Bounds on the spread of a 10σ hole in MgSe

MgSe has a bond of 2.27 Å, with z pointing from Mg to Se. Ĥ is the Coulomb Hamiltonian of 8 electrons (38 more are frozen) in 8 orbitals: 10σ² 11σ² 5π⁴ of Hartree–Fock (RHF) in cc-pVTZ, and the 4 virtual combinations closest to the ANO-RCC-MB space. Its rounded integrals define a finite-basis problem, not the continuum one. Energies are in eV, with totals counted from E(RHF) = −2599.495 Eh. The Fock levels are 10σ −21.11 (83% on Se), 11σ −9.00 (67% on Se), 5π −7.79 (89% on Se), 12σ −1.25 (80% on Mg), 6π 2.15 (89% on Mg) and 13σ 6.64 (70% on Mg). Percentages are uncertified weights of orbitals on atoms and, below, of vectors in excitations i → a of the RHF determinant (only the largest are listed).

ψ is the lowest of 492 ¹A₁ states (in C₂v). An electron is suddenly removed from 10σ. Bound the probability F(t) that the ion is left less than t above ψ, from k Lanczos steps on the normalized hole state. Their diagonal and off-diagonal elements a_k and b_k are fixed by its first 2k energy moments (ψ comes from an untimed, verified diagonalization). Bounds are rounded outwards. Widths are taken from the printed bounds; other table entries, intermediate steps and diagnostics use unrounded values.

The 10σ spin orbital has occupation 0.9975, and its hole spreads over 616 ²A₁ states with mean a₁ = 22.158, against Koopmans' 21.11. The variance, b₁² = 4.461², is 33% 10σ 11σ → 12σ, 32% 10σ 5π → 6π and 13% 10σ² → 13σ. By Cantelli, F(14) ≤ 4.461²/(4.461² + 8.158²) ≈ 0.231 and F(38) ≥ 15.842²/(4.461² + 15.842²) ≈ 0.926.

With a₂ = 31.871 and b₂ = 9.307, the orthonormal polynomials at t = 26 are p₁ = 3.842/4.461 = 0.8612 and p₂ = (−5.871×0.8612 − 4.461)/9.307 = −1.0226. So a line at 26 can hold at most 1/(1 + 0.8612² + 1.0226²) ≈ 0.359. It does so when the Lanczos matrix is extended to 3×3 with the diagonal element 26 − 9.307×0.8612/(−1.0226) ≈ 33.8, which gives the rounded weights 0.6193 at 19.2, 0.3588 at 26 and 0.0219 at 42.7. By the Chebyshev–Markov–Stieltjes inequalities, its weight below t, without and with that line, encloses the true one: F(26) is in [0.619, 0.979]. No gap is needed.

The chain goes on with (a, b) = (39.6, 14.5), (39.7, 18.9), …, and 32 steps take 11 ms. The table bounds F(t), and its last row the most that any cell of a fine partition of the energy axis can hold:
t | k = 1 | k = 2 | k = 4 | k = 8 | k = 16 | k = 32
14 | [0, 0.231] | [0, 0.074] | [0, 0.024] | [0, 0.021] | [0, 0.017] | [0.002, 0.011]
18 | [0, 0.536] | [0, 0.371] | [0, 0.304] | [0.005, 0.165] | [0.014, 0.088] | [0.022, 0.040]
20 | [0, 0.811] | [0, 0.799] | [0.006, 0.762] | [0.013, 0.739] | [0.022, 0.681] | [0.044, 0.589]
22 | [0, 0.999] | [0.108, 0.945] | [0.247, 0.896] | [0.450, 0.839] | [0.617, 0.805] | [0.705, 0.790]
24 | [0.145, 1] | [0.425, 0.965] | [0.499, 0.942] | [0.648, 0.880] | [0.739, 0.822] | [0.772, 0.800]
26 | [0.425, 1] | [0.619, 0.979] | [0.651, 0.966] | [0.721, 0.930] | [0.768, 0.860] | [0.784, 0.825]
30 | [0.755, 1] | [0.787, 0.997] | [0.822, 0.990] | [0.842, 0.985] | [0.889, 0.977] | [0.919, 0.974]
38 | [0.926, 1] | [0.941, 1] | [0.958, 1] | [0.971, 0.998] | [0.974, 0.997] | [0.976, 0.995]
any one line | ≤ 1 | ≤ 0.92 | ≤ 0.79 | ≤ 0.76 | ≤ 0.73 | ≤ 0.61

Diagonalization (uncertified) finds the main lines 0.32 at 19.65 (42% 11σ² → 13σ), 0.41 at 20.74 (43% 10σ hole), 0.078 at 27.87 (35% 10σ 11σ → 12σ) and 0.044 at 29.41 (44% 10σ 5π → 6π). The widest interval left, at t = 20, is 0.35 eV from the line at 19.65. No line has half the weight, but 32 steps do not prove it.

For each hole, the same bounds on F at a window's two ends bound the weight in it:
hole | occupation | a₁ | b₁ | k | heaviest Ritz line | window | weight in it
10σ | 0.998 | 22.16 | 4.46 | 32 | 0.602 at 20.20 | 18 to 22 | [0.665, 0.767]
11σ | 0.935 | 10.12 | 3.21 | 32 | 0.887 at 9.23 | 7 to 11 | [0.887, 0.888]
5π | 0.982 | 8.78 | 3.40 | 32 | 0.815 at 7.44 | 5 to 9 | [0.814, 0.815]